Cutting terrylene into fragments: lower bounds in the extended Hubbard model

The molecule is C₃₀H₁₆, with the SMILES c1cc2cccc3c4ccc5c6cccc7cccc(c8ccc(c(c1)c23)c4c85)c76. Its 30 carbons, numbered in that order, have one π orbital each, and the 37 bonds are 1–2–…–26, 28–29, 1–26, 3–27, 7–27, 8–28, 11–29, 12–30, 16–30, 20–30, 21–29, 24–28 and 25–27. The Hamiltonian is H = −t Σ hᵢⱼ + U Σ nᵢ↑nᵢ↓ + V Σ (nᵢ − 1)(nⱼ − 1), where hᵢⱼ = Σσ (c†ᵢσ cⱼσ + h.c.) hops along a bond. Here t = 1, U = 3 and V = 0.5 on the bonds, so energies are in units of t.

We bound E₀, the lowest energy of this finite lattice model with 30 π electrons, using interacting pieces of at most six atoms.

Bounds are rounded outwards (lower ones down, upper ones up). Gaps and percentages come from the printed numbers.

From above, the best determinant found, which breaks spin symmetry with |n↑ − n↓| up to 0.48, gives −23.915 and a matrix-product state of bond dimension 300 gives E₀ ≤ −26.524, with a hopping energy of −39.5. For a lower bound, put xᵢ = nᵢ − 1 and qᵢ = xᵢ²/2. Since Σxᵢ = 0, the on-site terms equal 3Σqᵢ. If H is cut into pieces, E₀ is at least the sum of their lowest eigenvalues, each taken over all electron numbers N and spins S (Anderson's bound).

Start with the bonds. Each term is shared equally among those of the 37 pieces that contain it. Like pieces share a row.

piece | how many | N, S | energy ≥
−h₁₂ + (3/2)(q₁ + q₂) + (1/2)x₁x₂ | 10 | 2, 0 | −1.5616
−h₂₃ + (3/2)q₂ + q₃ + (1/2)x₂x₃ | 12 | 2, 0 | −1.6599
−h₃,₂₇ + q₃ + q₂₇ + (1/2)x₃x₂₇ | 15 | 2, 0 | −1.7656

So E₀ ≥ −10×1.5616 − 12×1.6599 − 15×1.7656 = −62.0188. The pieces' ground states disagree: ⟨q₃⟩ is 0.204 in {2, 3} but 0.219 in {3, 27} (the symmetry-averaged trial state has 0.182). Moving a little of a term to the piece where it contributes the higher energy raises the sum.

The next table tunes the shares, then adds a free-electron piece that spans the whole graph (its minimum is −Σ|one-electron levels|), and then lets overlapping pieces trade terms Sᵢ·Sⱼ, xᵢxⱼ and longer hops that cancel in the sum.

pieces | how many | atoms in each | equal | tuned | free piece | trades | gap/hopping energy | seconds
bonds | 37 | 2 | −62.02 | −61.93 | −39.69 | −39.69 | 33% | 2.0
stars (an atom and its neighbours) | 30 | 3–4 | −35.65 | −31.59 | −31.54 | −31.36 | 12% | 4.1
connected triples | 58 | 3 | −40.60 | −37.51 | −33.99 | −33.90 | 19% | 6.0
hexagons | 8 | 6 | −34.14 | −34.05 | −31.82 | −31.73 | 13% | 9.4
connected sets of four | 108 | 4 | −41.00 | −31.04 | −31.00 | −30.02 | 8.9% | 32
bonds with all their neighbours | 37 | 4–6 | −35.51 | −30.54 | −30.49 | −28.77 | 5.7% | 55

For the bonds with all their neighbours, the three steps remove 55%, 1% and 19% of the equal shares' gap. The stars end above the hexagons, although the latter have up to six atoms.

Here is a whole certificate on the bonds with all their neighbours, with the shares from the column “tuned” rounded. Eight pieces are left with no terms. Copies are images under the symmetries of H. A piece's slack is its mean in the symmetry-averaged trial state less its bound.

piece | copies | N, S | energy ≥ | slack
−0.5h₂₃ − 0.45h₃₄ − 0.35h₃,₂₇ + 0.05q₁ + 1.25q₂ + 1.5q₃ + 0.4x₁x₂ + 0.15x₂x₃ + 0.05(x₃x₄ + x₃x₂₇) | 4 | tie, 4 to 6 electrons | −1.075 | 0.148
−0.45h₁₂ − 0.4h₁,₂₆ − 0.05h₂₃ + 1.1q₁ + 1.15q₂ − 0.05q₃ + 0.3q₂₆ + 0.15x₁x₂ − 0.1x₁x₂₆ + 0.3x₂x₃ | 4 | 4, 0 | −0.820 | 0.087
−0.55h₁₂ − 0.6h₁,₂₆ − 0.1h₂₅,₂₆ + 1.8q₁ + 0.6q₂ − 0.15q₂₅ + 1.5q₂₆ − 0.05x₁x₂ + 0.3x₁x₂₆ + 0.25x₂₅x₂₆ | 4 | 3, 1/2 or 5, 1/2 | −1.103 | 0.123
−0.25h₂₄,₂₅ − 0.4h₂₅,₂₆ − 0.3h₂₅,₂₇ + 0.05q₁ + 1.2q₂₅ + 0.9q₂₆ + 0.3x₁x₂₆ + 0.05(x₂₄x₂₅ + x₂₅x₂₇) + 0.1x₂₅x₂₆ | 4 | tie, 4 to 6 electrons | −0.765 | 0.105
−0.15(h₃,₂₇ + h₂₅,₂₇) − 0.5h₆₇ − 0.35h₇₈ − 0.55h₇,₂₇ + 0.05(q₃ + q₂₅) + 0.3q₆ + 1.9q₇ − 0.05q₈ + 1.5q₂₇ + 0.2(x₃x₂₇ + x₂₅x₂₇) + 0.15x₆x₇ + 0.1x₇x₈ + 0.25x₇x₂₇ | 4 | 6, 0 | −1.324 | 0.190
−0.3h₇₈ − 0.85h₈₉ − 0.35h₈,₂₈ − 0.5h₉,₁₀ + 2.1q₈ + 2.3q₉ + 0.55q₁₀ + 0.1q₂₈ + 0.25(x₇x₈ + x₈x₂₈ + x₉x₁₀) + 0.35x₈x₉ | 4 | 4, 0 or 6, 0 | −1.684 | 0.250
−0.1h₇₈ − 0.15h₈₉ − 0.35h₈,₂₈ − 0.2(h₂₄,₂₈ + h₂₈,₂₉) + 0.95q₈ + 0.15q₉ + 1.05q₂₈ + 0.1(x₇x₈ + x₈x₂₈ + x₂₄x₂₈ + x₂₈x₂₉) + 0.15x₈x₉ | 4 | 5, 1/2 or 7, 1/2 | −0.790 | 0.119
−0.1(h₈,₂₈ + h₁₁,₂₉ + h₂₁,₂₉ + h₂₄,₂₈) − 0.2h₂₈,₂₉ + 0.7(q₂₈ + q₂₉) + 0.05(x₈x₂₈ + x₁₁x₂₉ + x₂₁x₂₉ + x₂₄x₂₈) + 0.1x₂₈x₂₉ | 1 | 6, 0 | −0.450 | 0.078

So E₀ ≥ −4×1.075 − 4×0.820 − 4×1.103 − 4×0.765 − 4×1.324 − 4×1.684 − 4×0.790 − 0.450 = −30.694. The slacks of all copies add up to 4.166, which is this certificate's gap up to rounding, and 24% of that lies in the piece on {7, 8, 9, 10, 28} and its images. The best entry in the table of all the cuts gives −28.77 ≤ E₀ ≤ −26.524.